Temple's bound by hand for the lowest S level of charges −2, −3, +6 with masses 5, 1, ∞

Particles 1, 2 and 3 have charges −2, −3, +6 and masses 5, 1, ∞, and move in continuous space. With ħ = 1,
H = p₁²/10 + p₂²/2 − 12/r₁ − 18/r₂ + 6/r₁₂,
where r₁ and r₂ are measured from particle 3.
The S sector has L = 0 and even parity. Its continuum starts at E∞ = −360, the 1s energy of the pair (1, 3). Enclose its lowest level E₁ with a single exponential, relative to the binding energy B = E∞ − E₁.

Bounds are rounded outwards (lower ones down, upper ones up). Gaps and the final percentages come from the printed numbers.

The next level. Removing the positive term 6/r₁₂ lowers the first levels to −522 (1s1s), −400.5 (1s2s) and −378 (1s3s). On 1s1s and 1s2s, r₁₂ has the matrix D ≈ [0.08796, −0.03012; −0.03012, 0.3345], and by Cauchy–Schwarz 1/r₁₂ is at least the operator that is D⁻¹ on them and 0 elsewhere (Bazley's projection). Adding 6D⁻¹ to their energies gives [−451.62, 6.34; 6.34, −381.99], with eigenvalues −452.19 and −381.42. 1s3s and the higher states stay put, so, rounding down, E₂ ≥ −381.5. With no level in between, (H − E₁)(H + 381.5) ≥ 0, which is Temple's E₁ ≥ ⟨H⟩ − σ²/(−381.5 − ⟨H⟩) for a state with ⟨H⟩ < −381.5 and variance σ².

An uncorrelated function. Take φ = exp(−60r₁ − 12.5r₂), with θᵢ the angle at particle i:
Hφ/φ = −438.125 − 5.5/r₂ + 6/r₁₂.
Here ⟨1/r₂⟩ = 12.5 and ⟨1/r₁₂⟩ ≈ 11.821, so ⟨H⟩ ≈ −438.125 − 68.750 + 70.926 = −435.949, which rounds up to −435.94. Also ⟨1/r₁₂²⟩ ≈ 259.10, ⟨1/r₂²⟩ = 312.5 and ⟨1/(r₂r₁₂)⟩ = 198750/841. The covariances of 1/r₂ and 1/r₁₂ are
[156.3, 88.56; 88.56, 119.4].
Weighted by the coefficients in Hφ/φ, the diagonal gives 4728 + 4298 and the cross terms −5845, so σ² ≈ 3180. Subtracting 3180/54.44 gives −494.4 ≤ E₁ ≤ −435.94.

A correlated function. Take φ = exp(−60r₁ − 17r₂ + 3.35r₁₂):
Hφ/φ = −511.2335 − 1/r₂ + 1.98/r₁₂ + 40.2 cos θ₁ + 56.95 cos θ₂.
Here ⟨1/r₂⟩ ≈ 13.8606, ⟨1/r₁₂⟩ ≈ 12.5812, ⟨cos θ₁⟩ ≈ 0.265520 and ⟨cos θ₂⟩ ≈ 0.937130, so ⟨H⟩ ≈ −511.2335 − 13.8606 + 24.9108 + 10.6739 + 53.3696 = −436.1398, which rounds up to −436.13. The covariances of 1/r₂, 1/r₁₂, cos θ₁ and cos θ₂ are
[200, 99.9, 1.66, −1.20; 99.9, 128, −0.254, −0.898; 1.66, −0.254, 0.311, −0.0150; −1.20, −0.898, −0.0150, 0.0252].
Weighted by the coefficients in Hφ/φ, the diagonal gives 200.0 + 501.8 + 502.6 + 81.7 and the cross terms −704.0, so σ² ≈ 582. Subtracting 582/54.63 gives −446.79 ≤ E₁ ≤ −436.13.

For scale, a separate calculation with 126 Hylleraas terms gives −437.0130 ≤ E₁ ≤ −437.0060, whose upper end gives B ≈ 77.0. These are several choices of exp(−αr₁ − βr₂ + γr₁₂), some tuned on a coarse grid:
choice | α, β, γ | E₁ ≤ | σ² | E₁ ≥ | gap/B
hydrogenic | 60, 18, 0 | −424.17 | 7720 | −606 | 2.4
tuned for ⟨H⟩ at γ = 0 | 59.5, 13, 0 | −436.04 | 3205 | −494.9 | 0.76
tuned for Temple at γ = 0 | 60, 12.5, 0 | −435.94 | 3180 | −494.4 | 0.76
tuned for ⟨H⟩ | 59.5, 14.5, 1.7 | −436.65 | 1351.4 | −461.16 | 0.32
tuned for Temple | 60, 17, 3.35 | −436.13 | 582 | −446.79 | 0.14
exact cusps | 60, 18, 5 | −435.327 | 1147.4 | −456.65 | 0.28

One more term, ψ = (1 + t f) exp(−60r₁ − 17r₂ + 3.35r₁₂), with t chosen for the lower bound:
f | t | E₁ ≤ | σ² | E₁ ≥ | gap/B
r₁₂² | −3.7 | −435.23 | 523.4 | −444.98 | 0.13
r₁r₂ cos θ₃ | 16 | −436.55 | 303 | −442.06 | 0.072
r₂² | 5.5 | −436.33 | 538 | −446.15 | 0.13
The table leaves out f = r₁₂, (r₁ − r₂)², r₁r₂, r₁, r₂ and (r₁₂ − r₂), each of which removes under 3% of the lower bound's error. For f = r₁r₂ cos θ₃, in Lehmann's form, E₁ ≥ −381.5 + ‖(H + 381.5)ψ‖²/⟨ψ|H + 381.5|ψ⟩ ≈ −381.5 − (3567 − 30.03t + 0.8987t²)/(54.64 + 0.03649t − 0.001769t²), which at t = 16 is at least −442.06.

Measured from −437.0060, that function's upper bound is 0.59% of B higher and its lower bound 6.6% lower, against 110% without repulsion. Bazley's small matrix itself gives E₁ ≥ −452.2, which is 20% lower.